Quantum free energy of a triple well at T = 1

With ħ and Boltzmann's constant 1, H = p²/2 + V on the whole line, and V = (1/4)x⁶ − (3/4)x⁴ + (27/64)x². Bound F = −T ln Z, where Z = tr e^(−H/T).

Bounds are rounded outwards (lower ones down, upper ones up), and the gaps between them come from the printed numbers, unless stated otherwise.

Take a Gaussian state centred at 0 with variances 1/2 in x and 6/5 in p. By Wick, ⟨x⁶⟩ = 15/8, ⟨x⁴⟩ = 3/4 and ⟨x²⟩ = 1/2, so ⟨H⟩ = 3/5 + 15/32 − 9/16 + 27/128 = 459/640. The variances' product is (n + ½)² = 3/5, and that Bose occupation n gives the entropy S = (n + 1)ln(n + 1) − n ln n ≈ 0.66416. Any state has ⟨H⟩ − TS ≥ F (Gibbs–Bogoliubov), so F ≤ 0.0531.

Oscillator states |n⟩ of frequency 3/2 have ⟨H⟩ = (5/27)n³ − (2/9)n² + (779/864)n + 233/576, whose lowest values are 0.405, 1.269, 2.800, 6.109, 12.307. By Peierls's inequality their Boltzmann factors sum to at most Z, so all those with n ≤ 39 together give F ≤ −0.0113.

From below, V = (63/256)x² − 675/1024 + P with P = ((1/4)x² + 3/16)(x² − 15/8)² ≥ 0. Dropping P lowers every level, and leaves a harmonic well with floor −675/1024 and ω² = 63/128. The floor plus T ln(2 sinh(ω/2T)), about −0.659180 − 0.334023, gives F ≥ −0.9933.

Golden–Thompson, tr e^(A+B) ≤ tr e^A e^B, puts F above its classical value: Z ≤ √(T/2π) ∫e^(−V/T). The first factor is 0.39894, and interval arithmetic puts the integral at most 3.4694, so F ≥ −0.3251. Keeping ω²x²/2 with the kinetic energy, for ω = 1, Mehler's kernel gives Z ≤ √(ω/(2π sinh(ω/T))) ∫exp((κx² − V)/T) with κ = ω²/2 − Tω tanh(ω/2T) ≈ 0.03788. The first factor is 0.3680, and with κ unrounded the integral is at most 3.6035, so F ≥ −0.2823.

Jensen's inequality for paths about their centroid (Feynman–Hibbs) smears V with variance 1/(12T) = 1/12 into (1/4)x⁶ − (7/16)x⁴ + (1/8)x² + 25/1152. The same formula then bounds Z from below, with an integral of at least 2.9009, so F ≤ −0.1460. Binding paths to their centroid with frequency ω = 2 (Feynman–Kleinert) cuts the variance to v = (T/ω²)(u coth u − 1) ≈ 0.07826, where u = ω/2T, and adds T ln(sinh u/u) − ω²v/2 ≈ 0.00492. The potential is then about 0.25x⁶ − 0.4565x⁴ + 0.1386x² + 0.02595. Unrounded, it gives an integral of at least 2.9161, so F ≤ −0.1513.

Another split, picked for its gap in a larger basis, is V = (721/192)x² − 275/27 + P with P = ((1/4)x² + 11/12)(x² − 10/3)². Now keep P, and let Π project on the harmonic well's lowest states. The levels of ΠHΠ bound F from above. Replacing P by the smaller PΠ(ΠPΠ)⁻¹ΠP (Bazley–Fox) bounds it from below, and changes only finitely many harmonic levels, so the rest sum exactly. Gaps are relative to the estimated mean energy above V's minimum, Δ ≈ 0.939.
states | F ≥ | F ≤ | gap/Δ | time
2 | −3.573 | 0.482 | 432% | <0.01 s
4 | −0.462 | 0.017 | 51% | <0.01 s
6 | −0.178 | −0.148 | 3.2% | <0.01 s
8 | −0.174 | −0.157 | 1.8% | <0.01 s
12 | −0.1687 | −0.1675 | 0.13% | <0.01 s
16 | −0.168348 | −0.168257 | 0.0097% | <0.01 s
24 | −0.1683301 | −0.1683292 | 9.6×10⁻⁵% | <0.01 s
With 12 states the first levels lie in [0.2846, 0.2851], [1.0923, 1.0933], [2.491, 2.498], [4.43, 4.45], [6.73, 6.77]. With the first split, 12 states would leave an unrounded gap of 11% of Δ. That split's harmonic bound beats the first row's lower bound.

These are the bounds on F over a range of temperatures, with each simple method's parameters chosen anew.
T | harmonic: F ≥ | classical: F ≥ | Mehler: F ≥ | 24 states | Gaussian: F ≤ | Peierls: F ≤ | Hibbs: F ≤ | Kleinert: F ≤
4 | −6.397 | −4.387 | −4.353 | [−4.285, −4.284] | −3.519 | −3.886 | −4.282 | −4.282
2 | −2.539 | −1.400 | −1.362 | [−1.272, −1.271] | −0.854 | −1.029 | −1.263 | −1.265
1 | −0.994 | −0.326 | −0.283 | [−0.169, −0.168] | 0.054 | −0.011 | −0.146 | −0.151
1/2 | −0.413 | 0.004 | 0.047 | [0.188, 0.189] | 0.307 | 0.293 | 0.239 | 0.224
1/4 | −0.215 | 0.062 | 0.105 | [0.275, 0.276] | 0.353 | 0.351 | 0.376 | 0.330